Anticommuting sets for the transverse-field Ising model on an infinite orthogonal-dimer chain

Each site has a spin ½ with Pauli matrices X, Y, Z, and a string is a product of these. H is the sum of h over all shifts of the site numbers by multiples of 4. Enclose the ground-state energy per cell, e₀, for
  (a) h = Z₁Z₂ + Z₁Z₃ + Z₂Z₃ + Z₂Z₄ + Z₃Z₄ + Z₄Z₅ − 2X₁ − 5X₂ − 5X₃ − 5X₄
  (b) h = Z₁Z₂ + Z₁Z₃ + 4Z₂Z₃ + Z₂Z₄ + Z₃Z₄ + 2Z₄Z₅ − 4X₁ − 3X₂ − 3X₃ − 3X₄
  (c) h = Z₁Z₂ + Z₁Z₃ + 2Z₂Z₃ + 2Z₂Z₄ + 2Z₃Z₄ + 4Z₄Z₅ − X₁ − 5X₂ − 5X₃ − X₄

Bounds are rounded outwards (lower ones down, upper ones up). Percentages come from the rounded numbers as printed.

(a) Giving each term its own lowest eigenvalue, e₀ ≥ −23. After averaging the state over shifts, a string and its shifts have the same mean. These terms anticommute:
  Z₁Z₂ with X₁, X₂
  Z₁Z₃ with X₁, X₃
  Z₂Z₃ with X₂, X₃
  Z₂Z₄ with X₂, X₄
  Z₃Z₄ with X₃, X₄
  Z₄Z₅ with X₄, X₅
A sum Σ aP of mutually anticommuting strings squares to Σ a², so it is at least −√(Σ a²). Splitting the terms into such groups,
  −2X₁ + Z₁Z₂ ≥ −√(4 + 1) = −√5
  −5X₂ + Z₂Z₃ ≥ −√(25 + 1) = −√26
  −5X₃ + Z₁Z₃ ≥ −√(25 + 1) = −√26
  −5X₄ + Z₄Z₅ ≥ −√(25 + 1) = −√26
  Z₂Z₄ + Z₃Z₄ ≥ −2 (term by term)
and e₀ ≥ −2 − √5 − 3√26 ≥ −19.5332.

Putting a = ⟨P⟩ gives Σ⟨P⟩² ≤ 1 on any such set. These inequalities can be added with weights, even where the sets overlap. The weighted sets
  2 × {Z₁Z₂, X₁}
  2 × {Z₁Z₂, X₂}
  1 × {Z₁Z₃, X₁}
  3 × {Z₁Z₃, X₃}
  4 × {Z₂Z₃, X₂}
  1 × {Z₂Z₄, X₂}
  3 × {Z₂Z₄, X₄}
  4 × {Z₃Z₄, X₃}
  4 × {Z₄Z₅, X₄}
add up to 4⟨Z₁Z₂⟩² + 4⟨Z₁Z₃⟩² + 4⟨Z₂Z₃⟩² + 4⟨Z₂Z₄⟩² + 4⟨Z₃Z₄⟩² + 4⟨Z₄Z₅⟩² + 3⟨X₁⟩² + 7⟨X₂⟩² + 7⟨X₃⟩² + 7⟨X₄⟩² ≤ 24. By Cauchy–Schwarz, with each squared coupling divided by its coefficient in that sum,
  ⟨h⟩² ≤ 24·(1/4 + 1/4 + 1/4 + 1/4 + 1/4 + 1/4 + 4/3 + 25/7 + 25/7 + 25/7) = 2276/7,
so e₀ ≥ −18.0318.

For an upper bound, take these blocks side by side (unnormalized, with Z = 1 on ↑), repeated every four sites:
  |↑⟩ + |↓⟩ on site 1, with ⟨X₁⟩ = 1, ⟨Z₁⟩ = 0
  4|↑↑↑⟩ + 5|↑↑↓⟩ + 5|↑↓↑⟩ + 5|↑↓↓⟩ + 5|↓↑↑⟩ + 5|↓↑↓⟩ + 5|↓↓↑⟩ + 4|↓↓↓⟩ on sites 2, 3 and 4, with ⟨X₂⟩ = ⟨X₃⟩ = ⟨X₄⟩ = 90/91, ⟨Z₂⟩ = ⟨Z₃⟩ = ⟨Z₄⟩ = 0, ⟨Z₂Z₃⟩ = ⟨Z₂Z₄⟩ = ⟨Z₃Z₄⟩ = −9/91
A term's mean is the product of its parts' means in the blocks. This gives ⟨h⟩ = −9/91 − 9/91 − 9/91 − 2 − 5·(90/91) − 5·(90/91) − 5·(90/91) = −1559/91 ≤ −17.1318.

Hence −18.0318 ≤ e₀ ≤ −17.1318, a gap of 5.3% of the trial energy's depth below the spectrum's mean (at 0). A ring of 12 sites gives −17.332 (uncertified).

(b) Term by term, e₀ ≥ −23. Grouping the terms,
  −3X₂ + Z₁Z₂ ≥ −√(9 + 1) = −√10
  −3X₃ + 4Z₂Z₃ ≥ −√(9 + 16) = −5
  −3X₄ + Z₂Z₄ ≥ −√(9 + 1) = −√10
  −4X₅ + 2Z₄Z₅ ≥ −√(16 + 4) = −2√5
  Z₁Z₃ + Z₃Z₄ ≥ −2 (term by term)
and e₀ ≥ −7 − 2√5 − 2√10 ≥ −17.7967.

The weighted sets
  3 × {Z₁Z₂, X₁}
  3 × {Z₁Z₃, X₁}
  7 × {Z₂Z₃, X₂}
  5 × {Z₂Z₃, X₃}
  3 × {Z₂Z₄, X₄}
  2 × {Z₃Z₄, X₃}
  1 × {Z₃Z₄, X₄}
  3 × {Z₄Z₅, X₄}
  3 × {Z₄Z₅, X₅}
add up to 3⟨Z₁Z₂⟩² + 3⟨Z₁Z₃⟩² + 12⟨Z₂Z₃⟩² + 3⟨Z₂Z₄⟩² + 3⟨Z₃Z₄⟩² + 6⟨Z₄Z₅⟩² + 9⟨X₁⟩² + 7⟨X₂⟩² + 7⟨X₃⟩² + 7⟨X₄⟩² ≤ 30. By Cauchy–Schwarz,
  ⟨h⟩² ≤ 30·(1/3 + 1/3 + 16/12 + 1/3 + 1/3 + 4/6 + 16/9 + 9/7 + 9/7 + 9/7) = 5650/21,
so e₀ ≥ −16.4027.

For an upper bound, take these blocks side by side, repeated every four sites:
  |↑↑⟩ + 2|↑↓⟩ + 2|↓↑⟩ + |↓↓⟩ on sites 2 and 3, with ⟨X₂⟩ = ⟨X₃⟩ = 4/5, ⟨Z₂⟩ = ⟨Z₃⟩ = 0, ⟨Z₂Z₃⟩ = −3/5
  3|↑↑⟩ + 4|↑↓⟩ + 4|↓↑⟩ + 3|↓↓⟩ on sites 4 and 5, with ⟨X₄⟩ = ⟨X₅⟩ = 24/25, ⟨Z₄⟩ = ⟨Z₅⟩ = 0, ⟨Z₄Z₅⟩ = −7/25
This gives ⟨h⟩ = 4·(−3/5) + 2·(−7/25) − 4·(24/25) − 3·(4/5) − 3·(4/5) − 3·(24/25) = −14.48.

Hence −16.4027 ≤ e₀ ≤ −14.48, a gap of 13% of the trial energy's depth below the spectrum's mean (at 0). A ring of 12 sites gives −14.596.

(c) Term by term, e₀ ≥ −24. Grouping the terms,
  −5X₂ + 2Z₂Z₃ ≥ −√(25 + 4) = −√29
  −5X₃ + 2Z₃Z₄ ≥ −√(25 + 4) = −√29
  −X₄ + 2Z₂Z₄ ≥ −√(1 + 4) = −√5
  −X₅ + 4Z₄Z₅ ≥ −√(1 + 16) = −√17
  Z₁Z₂ + Z₁Z₃ ≥ −2 (term by term)
and e₀ ≥ −2 − √5 − √17 − 2√29 ≥ −19.1296.

The weighted sets
  2 × {Z₁Z₂, X₂}
  2 × {Z₁Z₃, X₃}
  2 × {Z₂Z₃, X₂}
  2 × {Z₂Z₃, X₃}
  4 × {Z₂Z₄, X₂}
  4 × {Z₃Z₄, X₃}
  3 × {Z₄Z₅, X₄}
  3 × {Z₄Z₅, X₅}
add up to 2⟨Z₁Z₂⟩² + 2⟨Z₁Z₃⟩² + 4⟨Z₂Z₃⟩² + 4⟨Z₂Z₄⟩² + 4⟨Z₃Z₄⟩² + 6⟨Z₄Z₅⟩² + 3⟨X₁⟩² + 8⟨X₂⟩² + 8⟨X₃⟩² + 3⟨X₄⟩² ≤ 22. By Cauchy–Schwarz,
  ⟨h⟩² ≤ 22·(1/2 + 1/2 + 4/4 + 4/4 + 4/4 + 16/6 + 1/3 + 25/8 + 25/8 + 1/3) = 1793/6,
so e₀ ≥ −17.2868.

For an upper bound, start from the state with X₁ = X₂ = X₃ = X₄ = 1, repeated every four sites. With c = cos θ and s = sin θ, U = exp(iθG/2) has U†PU = cP + i·sPG if P anticommutes with G. Apply U, with all its repeats, in turn for
  G = Y₄Z₅, c₁ = 3/5, s₁ = −4/5
  G = Y₂Z₄, c₂ = 12/13, s₂ = −5/13
  G = Y₂Z₃, c₃ = 40/41, s₃ = −9/41
Only products of the fixed strings have nonzero means in the starting state, so ⟨Z₁Z₂⟩ = ⟨Z₁Z₃⟩ = ⟨Z₃Z₄⟩ = 0, ⟨Z₂Z₃⟩ = c₂s₃ = −108/533, ⟨Z₂Z₄⟩ = s₂c₃ = −200/533, ⟨Z₄Z₅⟩ = s₁ = −4/5, ⟨X₁⟩ = c₁ = 3/5, ⟨X₂⟩ = c₂c₃ = 480/533, ⟨X₃⟩ = c₃ = 40/41, ⟨X₄⟩ = c₁c₂ = 36/65. This gives ⟨h⟩ = 2·(−108/533) + 2·(−200/533) + 4·(−4/5) − 3/5 − 5·(480/533) − 5·(40/41) − 36/65 ≤ −14.8904.

Hence −17.2868 ≤ e₀ ≤ −14.8904, a gap of 16% of the trial energy's depth below the spectrum's mean (at 0). A ring of 12 sites gives −15.402.